A particle in an octomino

· · A · ·
· · B · ·
· C D E F
G H · · ·

A to H are unit squares. Bound the lowest eigenvalue λ of the continuum −∇² in the lettered region, with ψ = 0 on its walls. Where is the coarse lower bound's slack?

Bounds are rounded outwards (lower ones down, upper ones up). Gaps come from the printed bounds.

Enlarging the region lowers λ, so the enclosing 5×4 box gives λ ≥ π²(1/25 + 1/16) ≥ 1.011. Rounding it into a disc of the same area 8 also lowers it (Faber–Krahn), so λ ≥ 2.4048²π/8 ≥ 2.271. Along a wall-to-wall chord of length ℓ, the kinetic energy is at least π²/ℓ² per unit probability. Summed over the axis-parallel chords through a point, 1/ℓ² is 1/16 + 1/9 = 25/144 in D; 1/16 + 1/4 = 5/16 in C; 1/4 + 1/4 = 1/2 in H; 1/16 + 1 = 17/16 in E and F; 1/9 + 1 = 10/9 in A and B; 1/4 + 1 = 5/4 in G. So λ ≥ 25π²/144 ≥ 1.713.

The inscribed 4×1 rectangle CDEF gives λ ≤ 17π²/16 ≤ 10.49. A better trial state mixes the normalized ground states of four rectangles, each extended by zero: u₁ on CDEF (4×1, level 10.49), u₂ on ABD (1×3, level 10.97), u₃ on CH (1×2, level 12.34) and u₄ on GH (2×1, level 12.34). Where they overlap, (∫uᵢuⱼ, ∫∇uᵢ·∇uⱼ) is (0.207, 0.356) for u₁u₂; (0.144, 0.445) for u₁u₃; (0.360, 1.78) for u₃u₄. These are rounded to the safe side, and ψ = 10u₁ + 8u₂ + 3u₃ + u₄ has ∫ψ² ≥ 217.92 and ∫|∇ψ|² ≤ 1968.82, so λ ≤ 9.035.

Hersch's method gives each shared edge its own number p, and adds p∫ψ² over that edge to the energy on one side and −p∫ψ² on the other, which changes nothing in total. Each square then separates into intervals with these Robin coefficients at their ends (∞ at walls), and λ is at least the lowest square's level. The table gives each interval's two coefficients and its ground state, with rounded constants and coordinates measured within the square, and adds up the exact levels, each rounded down.

square | x ends: ground state | y ends: ground state | level ≥
A | (∞, ∞): sin(πx) | (−2, ∞): sinh(1.92(1−y)) | 9.86 − 3.67 = 6.19
B | (∞, ∞): sin(πx) | (−1.9, 2): sinh(1.90(1−y) + 1.8) | 9.86 − 3.61 = 6.25
C | (∞, 0.1): sin(1.63x) | (0.6, ∞): sin(1.88(1−y)) | 2.66 + 3.53 = 6.19
D | (−0.1, 1.9): sin(0.990(1−x) + 0.48) | (∞, 1.9): sin(2.27y) | 0.97 + 5.14 = 6.11
E | (−1.9, 2): sinh(1.90(1−x) + 1.8) | (∞, ∞): sin(πy) | −3.61 + 9.86 = 6.25
F | (−2, ∞): sinh(1.92(1−x)) | (∞, ∞): sin(πy) | −3.67 + 9.86 = 6.19
G | (∞, −2): sinh(1.92x) | (∞, ∞): sin(πy) | −3.67 + 9.86 = 6.19
H | (2, ∞): sin(2.29(1−x)) | (∞, −0.6): sin(1.05y) | 5.23 + 1.10 = 6.33

Hence λ ≥ 6.11, set by D. Subdividing tightens this. Each row below uses the optimal p on its grid for the lower bound, and Rayleigh–Ritz with piecewise biquadratic functions for the upper one. Graded parts grow as 1:3:5:… from both ends.

parts per side | numbers p | functions | lower | upper | gap/upper | time
1 | 7 | 15 | 6.20 | 7.79 | 20% | 7 ms
2 equal | 46 | 93 | 6.78 | 7.67 | 12% | 10 ms
4 equal | 220 | 441 | 7.17 | 7.59 | 5.5% | 30 ms
8 equal | 952 | 1905 | 7.37 | 7.56 | 2.5% | 0.1 s
8 graded | 952 | 1905 | 7.454 | 7.545 | 1.2% | 0.1 s
16 graded | 3952 | 7905 | 7.515 | 7.542 | 0.36% | 0.5 s

The certificate's 6.11 closes 73% of the gap between Faber–Krahn's 2.271 and the upper bound 7.542.

With undivided squares, the best p makes all 8 levels equal, and their Lagrange multipliers act as probabilities. On the best trial state the 8 inequalities have a total slack of 7.542 − 6.20 ≈ 1.3. The shares, uncertified, are:

square | multiplier | trial probability | slack
D | 38.0% | 48.8% | 43.9%
C | 28.8% | 23.1% | 36.1%
B | 9.3% | 11.2% | 4.0%
H | 16.9% | 8.7% | 12.5%
E | 3.2% | 6.4% | 2.6%
G | 3.6% | 1.2% | 0.9%
the other two together | 0.2% | 0.6% | <0.1%